Quantum Max Cut on a 4-regular triangle-free graph with 13 vertices and 26 edges

On 13 qubits, hᵢⱼ = (1 − SWAPᵢⱼ)/2 projects on a singlet. Bound the top eigenvalue λ of Σ hᵢⱼ over the 26 edges 1–2, 1–4, 1–9, 1–11, 2–3, 2–6, 2–13, 3–4, 3–8, 3–10, 4–5, 4–7, 5–6, 5–9, 5–12, 6–7, 6–11, 7–8, 7–13, 8–9, 8–12, 9–10, 10–11, 10–13, 11–12, 12–13.

Bounds are rounded outwards (lower ones down, upper ones up). Percentages come from the printed bounds, and the share of λ that the matching achieves is rounded down.

Any state's score bounds λ from below. A maximum cut, {1,4,6,8,10,12,13} | {2,3,5,7,9,11}, misses 1–4, 2–3, 5–9, 8–12, 10–13, 12–13, and scores 20/2 as a product state. Singlets on the matching 2–13, 3–10, 4–7, 5–12, 6–11, 8–9 leave 1/4 on the other edges, and score 6 + 20/4 = 11.

From above, a star of d edges has Σh ≤ (d+1)/2, so the positive parts of 2⟨h⟩ − 1 form a fractional matching. Its dual, yᵢ + yⱼ ≥ 1 with y = 1/2 on every vertex, gives λ ≤ (26 + 6.5)/2 = 16.25.

Squares of Hermitian operators are nonnegative, and expand by h² = h and {hᵢⱼ, hᵢₖ} = (hᵢⱼ + hᵢₖ − hⱼₖ)/2. Images are under the 52 symmetries generated by (1 2)(3 11)(4 6)(5 7)(8 12)(9 13) and (1 4 3 2)(5 8 13 11)(6 9 7 10).
  (5 − 2(h₁,₂ + h₁,₄ + h₁,₉ + h₁,₁₁))² = 25 − 10(h₁,₂ + h₁,₄ + h₁,₉ + h₁,₁₁) − 2(h₂,₄ + h₂,₉ + h₂,₁₁ + h₄,₉ + h₄,₁₁ + h₉,₁₁), weight 1, 13 images
The weighted sum is ≥ 0, with constant 13×25 = 325. Dropping non-edges, each coefficient of −h should reach 20:
  26 edges like 1–2: 2×10 = 20
So λ ≤ 325/20 = 16.25.

Diagonalization certifies 13.6206 ≤ λ ≤ 13.6207. Measured from the lower end, the stars are 19% off and these squares 19%. At level k of a hierarchy, a semidefinite program finds the best sum of squares of degree-k polynomials in Paulis or swaps:
  Pauli level 1 (3 moments): λ ≤ 19.4241, 43% off
  swap level 1 (57 moments): λ ≤ 14.7615, 8.4% off
  Pauli level 2 (57 moments, 0.1 s): λ ≤ 14.3941, 5.7% off

Uncertified ⟨h⟩ at swap level 1 (in brackets, one of several top eigenstates, symmetrized), for one edge of each symmetry class: 0.57 (0.52) on 1–2. The relaxation puts 24.375 on the 78 pairs within {1…13}, where a total spin ≥ 1/2 allows (13 − 1)(13 + 3)/8 = 24. That constraint alone gives 14.5362, closing 20% of the gap.

Total spin 13/2 scores 0. For each lower total spin S, the top eigenvalue, and its bound from swap level 1 with ⟨hS²⟩ = S(S+1)⟨h⟩ imposed:
  S = 11/2, irrep [12,1], dimension 13 − 1 = 12: x/2 ≈ 3.326, where x³ − 13x² + 52x − 65 = 0; bound 3.647
  S = 9/2, irrep [11,2], dimension 78 − 13 = 65: 6.562; bound 7.045
  S = 7/2, irrep [10,3], dimension 286 − 78 = 208: 8.887; bound 9.901
  S = 5/2, irrep [9,4], dimension 715 − 286 = 429: 11.184; bound 12.094
  S = 3/2, irrep [8,5], dimension 1287 − 715 = 572: 12.669; bound 13.627
  S = 1/2, irrep [7,6], dimension 1716 − 1287 = 429: 13.621; bound 14.537
Only S = 1/2 and 3/2 have bounds reaching λ.

By the printed squares alone, the matching achieves 11/16.25 ≥ 67.6% of λ. With an integral matching the star formula would read (26 + 6)/2 = 16, which the squares miss but diagonalization confirms.